Cutting a 16-site piece of the square lattice into fragments: lower bounds in the extended Hubbard model

The sites, with one orbital each, lie on a square grid:

             1   2
 3   4   5   6   7
 8   9  10  11  12  13
                14  15  16

The 21 nearest-neighbour bonds are 1–2, 3–4–5–6–7, 8–9–10–11–12–13, 14–15–16, 1–6, 2–7, 3–8, 4–9, 5–10, 6–11, 7–12, 12–14 and 13–15. The Hamiltonian is H = −t Σ hᵢⱼ + U Σ nᵢ↑nᵢ↓ + V Σ (nᵢ − 1)(nⱼ − 1), where hᵢⱼ = Σσ (c†ᵢσ cⱼσ + h.c.) hops along a bond. Here t = 1, U = 8 and V = 1.5 on the bonds, so energies are in units of t.

We bound E₀, the lowest energy of this finite lattice model with 10 electrons, using interacting pieces of at most six sites.

Bounds are rounded outwards (lower ones down, upper ones up, after a tiny safety margin that can shift even round values). Gaps and percentages come from the printed numbers.

From above, the best determinant found, which breaks spin symmetry with |n↑ − n↓| up to 0.79, gives −9.150 and a matrix-product state of bond dimension 200 gives E₀ ≤ −11.733, with a hopping energy of −15.7. For a lower bound, put xᵢ = nᵢ − 1 and qᵢ = xᵢ²/2. Since Σxᵢ = −6, the on-site terms equal 8Σqᵢ − 24, and any multiple μ(Σxᵢ + 6) can be subtracted. If H is cut into pieces, E₀ is at least the sum of their lowest eigenvalues, each taken over all electron numbers N and spins S (Anderson's bound).

Start with the bonds. Each term is shared equally among those of the 21 pieces that contain it. Here μ = −5.4, which leaves a constant of 8.4. Like pieces share a row.

piece | how many | N, S | energy ≥
−h₁₂ + 4(q₁ + q₂) + 2.7(x₁ + x₂) + 1.5x₁x₂ | 2 | 1, 1/2 | −1.701
−h₁₆ + 4q₁ + 2q₆ + 2.7x₁ + 1.35x₆ + 1.5x₁x₆ | 3 | 2, 0 | −1.596
−h₂₇ + 4q₂ + (8/3)q₇ + 2.7x₂ + 1.8x₇ + 1.5x₂x₇ | 5 | 1, 1/2 | −1.591
−h₄₅ + (8/3)(q₄ + q₅) + 1.8(x₄ + x₅) + 1.5x₄x₅ | 5 | 2, 0 | −1.501
−h₅₆ + (8/3)q₅ + 2q₆ + 1.8x₅ + 1.35x₆ + 1.5x₅x₆ | 5 | 2, 0 | −1.660
−h₁₅,₁₆ + (8/3)q₁₅ + 8q₁₆ + 1.8x₁₅ + 5.4x₁₆ + 1.5x₁₅x₁₆ | 1 | 1, 1/2 | −2.037

So E₀ ≥ 8.4 − 2×1.701 − 3×1.596 − 5×1.591 − 5×1.501 − 5×1.660 − 2.037 = −25.587. The pieces' ground states disagree: ⟨q₁₅⟩ is 0.144 in {15, 16} but 0.221 in {14, 15} (the symmetry-averaged trial state has 0.161). Moving a little of a term to the piece where it contributes the higher energy raises the sum.

The next table tunes the shares, then adds a free-electron piece that spans the whole graph (its minimum is −Σ|one-electron levels|), and then lets overlapping pieces trade terms Sᵢ·Sⱼ, xᵢxⱼ and longer hops that cancel in the sum. Each entry has its own tuned μ. A piece that lies inside a larger one is dropped. A linking piece is a bond that those rings miss, with its neighbours if that makes at most six.

pieces | how many | sites in each | equal | tuned | free piece | trades | gap/hopping energy | seconds
bonds | 21 | 2 | −25.39 | −24.77 | −18.53 | −18.53 | 43% | 2.6
stars (a site and its neighbours) | 15 | 3–5 | −22.04 | −16.12 | −15.83 | −14.94 | 20% | 8.7
connected triples | 39 | 3 | −25.58 | −20.64 | −17.64 | −16.90 | 33% | 23
squares with linking pieces | 7 | 4 | −16.90 | −16.00 | −15.41 | −15.11 | 22% | 2.4
connected sets of four | 68 | 4 | −21.50 | −15.41 | −15.21 | −14.58 | 18% | 150
fused squares (joined in pairs where they share a bond) with linking pieces | 6 | 4–6 | −15.49 | −13.76 | −13.76 | −13.60 | 12% | 16

For the fused squares with linking pieces, the three steps remove 46%, 0% and 4% of the equal shares' gap.

Here is a whole certificate on the fused squares with linking pieces, with the shares from the column “tuned” rounded. Here μ = −4.7, which leaves a constant of 4.2. A piece's slack is its mean in the trial state less its bound.

piece | copies | N, S | energy ≥ | slack
−(h₁₂ + h₁₆ + h₂₇) − 0.7(h₆₇ + h₇,₁₂) − 0.4h₆,₁₁ − 0.3h₁₁,₁₂ + 8(q₁ + q₂) + 4.2q₆ + 6.9q₇ + 0.3q₁₁ + 1.3q₁₂ + 4.7(x₁ + x₂) + 2.5x₆ + 4.1x₇ + 0.5x₁₁ + x₁₂ + 1.5(x₁x₂ + x₁x₆ + x₂x₇) + 1.3x₆x₇ + 0.3x₆x₁₁ + x₇x₁₂ + 0.1x₁₁x₁₂ | 1 | 4, 1 | −4.395 | 0.390
−(h₃₄ + h₃₈ + h₈₉) − 0.6h₄₅ − 0.8h₄₉ − 0.3h₅,₁₀ − 0.7h₉,₁₀ + 8(q₃ + q₈) + 6.9q₄ + 0.9q₅ + 7.1q₉ + 1.4q₁₀ + 4.7(x₃ + x₈) + 4.1x₄ + 0.9x₅ + 4.2x₉ + 1.1x₁₀ + 1.5(x₃x₄ + x₃x₈ + x₄x₉ + x₈x₉) + 0.7x₄x₅ + 0.8x₉x₁₀ | 1 | 4, 1 | −4.579 | 0.193
−0.4(h₄₅ + h₅,₁₀) − 0.2(h₄₉ + h₆,₁₁) − 0.5h₅₆ − 0.3(h₉,₁₀ + h₁₀,₁₁) + 1.1q₄ + 5.3q₅ + 1.4q₆ + 0.9q₉ + 4.3q₁₀ + 0.8q₁₁ + 0.6x₄ + 2.9x₅ + 0.8x₆ + 0.5(x₉ + x₁₁) + 2.2x₁₀ + 0.8x₄x₅ + 1.1x₅x₆ + 1.2x₅x₁₀ + 0.1x₆x₁₁ + 0.7x₉x₁₀ + 0.5x₁₀x₁₁ | 1 | 4, 1 | −1.652 | 0.338
−0.5h₅₆ − 0.3(h₅,₁₀ + h₆₇ + h₇,₁₂) − 0.4h₆,₁₁ − 0.7(h₁₀,₁₁ + h₁₁,₁₂) + 1.8q₅ + 2.4q₆ + 1.1q₇ + 2.3q₁₀ + 6.9q₁₁ + 2.2q₁₂ + 0.9x₅ + 1.4(x₆ + x₁₀) + 0.6x₇ + 3.7x₁₁ + 1.2x₁₂ + 0.4x₅x₆ + 0.3x₅x₁₀ + 0.2x₆x₇ + 1.1x₆x₁₁ + 0.5x₇x₁₂ + x₁₀x₁₁ + 1.4x₁₁x₁₂ | 1 | 4, 1 | −2.426 | 0.554
−(h₁₂,₁₃ + h₁₂,₁₄) − 0.9(h₁₃,₁₅ + h₁₄,₁₅) + 4.5q₁₂ + 7.6(q₁₃ + q₁₄) + 2.9q₁₅ + 2.5x₁₂ + 4.2(x₁₃ + x₁₄) + 1.3x₁₅ + 1.5(x₁₂x₁₃ + x₁₂x₁₄) + 0.5(x₁₃x₁₅ + x₁₄x₁₅) | 1 | 3, 1/2 | −3.197 | 0.465
−0.1(h₁₃,₁₅ + h₁₄,₁₅) − h₁₅,₁₆ + 0.4(q₁₃ + q₁₄) + 5.1q₁₅ + 8q₁₆ + 0.5(x₁₃ + x₁₄) + 3.4x₁₅ + 4.7x₁₆ + x₁₃x₁₅ + x₁₄x₁₅ + 1.5x₁₅x₁₆ | 1 | 5, 1/2 | −1.859 | 0.236

So E₀ ≥ 4.2 − 4.395 − 4.579 − 1.652 − 2.426 − 3.197 − 1.859 = −13.908. The slacks add up to 2.176, which is this certificate's gap up to rounding, and 25% of that lies in the piece on {5, 6, 7, 10, 11, 12}. The best entry in the table of all the cuts gives −13.60 ≤ E₀ ≤ −11.733.